Barta bounds for the 8iφ level of ON¹⁴⁺ at R = 3

An electron in ℝ³ has H = −½Δ − 8/r_A − 7/r_B in atomic units, with A and B fixed 3 apart. With ξ = (r_A+r_B)/3 and η = (r_B−r_A)/3, 8iφ is ρ³e^(3iφ)f(ξ)g(η), in cylindrical ρ and φ, where f has one node and g has 3 nodes. We enclose its energy E without any integral.

Bounds are rounded outwards (lower ones down, upper ones up). Gaps come from the printed bounds.

For E = −(2/9)p², 2r_Ar_B(H−E) acts on fg as the sum of
X = −(ξ²−1)∂² − 8ξ∂ + p²(ξ²−1) − 45ξ and Y = −(1−η²)∂² + 8η∂ + p²(1−η²) − 3η.
X's second eigenvalue α and Y's fourth β grow with p and cancel at 8iφ, so α + β ≥ 0 at some p proves E ≥ −(2/9)p². Barta's inequality, applied between the nodes, keeps them within the ranges of Xf/f and Yg/g for trial functions with the right numbers of nodes. These ratios have poles unless Xf and Yg vanish at the nodes.

From below, take p = 2.849, t = (ξ−1)/(ξ+1) in [0,1), and f = (ξ+1)^(3.898) e^(−2.849ξ)h(t). Then Xf/f has the term (5.698×7.898 − 45)ξ ≥ 0.002804, and the rest is −37.8028 − 26.8884t − [t(1−t)²h″ + (4 − 5.6t − 9.796t²)h′]/h. Put h = (t−0.4367)exp(∫v dt) with v ≈ 1.1319, which makes Xf vanish at 0.4367. That makes the rest
−33.1707 − 8.4961t + 11.3864t² − 1.2812t³,
whose turning and end values are −33.1707 at t = 0, −34.8293 at 0.40 and −31.5615 at 1. Adding the ξ term's 0.002804, α ≥ −34.827.
Put g = (η+0.515)(η−0.038)(η−0.567)exp(∫v dη) with v = ℓ + (η+0.515)(η−0.038)(η−0.567)(−0.017), where ℓ ≈ 0.2132 + 0.5535η + 0.0030η² has the least degree that makes Yg vanish at −0.515, 0.038 and 0.567. Then Yg/g = 8.1168 − 3η − 8.1168η² − (1−η²)(0.6038 + 0.2470η + 0.2628η² − 0.0022η³ − 0.0190η⁴ − 0.0002η⁵ + 0.0003η⁶) + 8η(0.2130 + 0.5585η + 0.0045η² − 0.017η³) − (−27.3582 − 1.3583η − 3.4336η² − 0.0242η³ + 0.102η⁴), the last bracket coming from differentiating the factor (η+0.515)(η−0.038)(η−0.567). That is
34.8712 − 0.1844η + 0.1255η² + 0.3097η³ + 0.0438η⁴ − 0.0020η⁵ − 0.0193η⁶ − 0.0002η⁷ + 0.0003η⁸,
whose turning and end values are 34.8984 at η = −1, 34.9657 at −0.64, 34.8356 at 0.32 and 35.1445 at 1. So β ≥ 34.835, α + β ≥ 0.008, and E ≥ −(2/9)(2.849)² ≥ −1.804. Here and below, coefficients are shown rounded, but each step and value uses the exact ones.

From above, take p = 2.77, and f = (ξ+1)^(4.122) e^(−2.77ξ)h(t). Then Xf/f has the term (5.54×8.122 − 45)ξ ≤ −0.00412, and the rest is −39.324 − 29.357t − [t(1−t)²h″ + (4 − 4.836t − 10.244t²)h′]/h. Put h = (t−0.4549)exp(∫v dt) with v ≈ 1.183, which makes Xf vanish at 0.4549. That makes the rest
−35.262 − 11.137t + 12.548t² − 1.399t³,
whose turning and end values are −35.262 at t = 0, −37.871 at 0.48 and −35.250 at 1. Adding the ξ term's −0.00412, α ≤ −35.25.
Put g = (η+0.514)(η−0.038)(η−0.565)exp(∫v dη) with v = ℓ + (η+0.514)(η−0.038)(η−0.565)(−0.016), where ℓ ≈ 0.219 + 0.513η − 0.041η² has the least degree that makes Yg vanish at −0.514, 0.038 and 0.565. Then Yg/g = 7.673 − 3η − 7.673η² − (1−η²)(0.565 + 0.147η + 0.203η² − 0.048η³ − 0.015η⁴ + 0.001η⁵ + 0.0003η⁶) + 8η(0.219 + 0.518η − 0.040η² − 0.016η³) − (−27.555 − 1.597η − 3.176η² + 0.241η³ + 0.096η⁴)
= 34.663 + 0.199η + 0.007η² − 0.365η³ − 0.006η⁴ − 0.049η⁵ − 0.015η⁶ + 0.001η⁷ + 0.0003η⁸,
whose turning and end values are 34.863 at η = −1, 34.608 at −0.42, 34.720 at 0.42 and 34.434 at 1. So β ≤ 34.87, α + β ≤ −0.38, and E ≤ −(2/9)(2.77)² ≤ −1.705.

At p = 2.849, α's floor −34.827 becomes −37.78 with the node 0.4367 at 0.4267 and −35.92 with the node 0.4367 at 0.4467. At p = 2.849, β's floor 34.835 becomes 29.51 with the node −0.515 at −0.565, 13.45 with the node −0.515 at −0.465, 19.44 with the node 0.038 at −0.012, 21.18 with the node 0.038 at 0.088, 11.82 with the node 0.567 at 0.517, 27.38 with the node 0.567 at 0.617 and 34.830 without the coefficient −0.017. Without (ξ+1)^(3.898), Xf/f would fall like −22.208ξ and give no bound.

Tuning p, the nodes and the polynomials in the two exponents, of the listed degrees in t and η, gives these bounds on E. It starts from a fit to the finite-difference results below. The slack is how far the floors lie under α and β at the true p.
degrees | lower | upper | gap/(−E) | slack under α, β | time
1, 3 | −1.802 | −1.724 | 4.4% | 0.3, 0.02 | 0.1 s
1, 4 | −1.801 | −1.725 | 4.2% | 0.3, 0.002 | 0.1 s
2, 5 | −1.7945 | −1.7896 | 0.27% | 0.07, 0.0006 | 0.1 s
2, 6 | −1.7944 | −1.7896 | 0.27% | 0.07, 2×10⁻⁵ | 0.2 s
3, 7 | −1.79229 | −1.79146 | 0.046% | 0.002, 3×10⁻⁶ | 0.2 s
4, 9 | −1.792244 | −1.792202 | 0.0023% | 0.0007, <10⁻⁶ | 0.2 s
5, 11 | −1.7922229 | −1.7922157 | 0.00040% | 4×10⁻⁵, <10⁻⁶ | 0.2 s

Finite differences, uncertified, give E ≈ −1.79222 and α = −β ≈ −34.90, with f vanishing at t ≈ 0.439 and g vanishing at η ≈ −0.515, 0.038 and 0.566.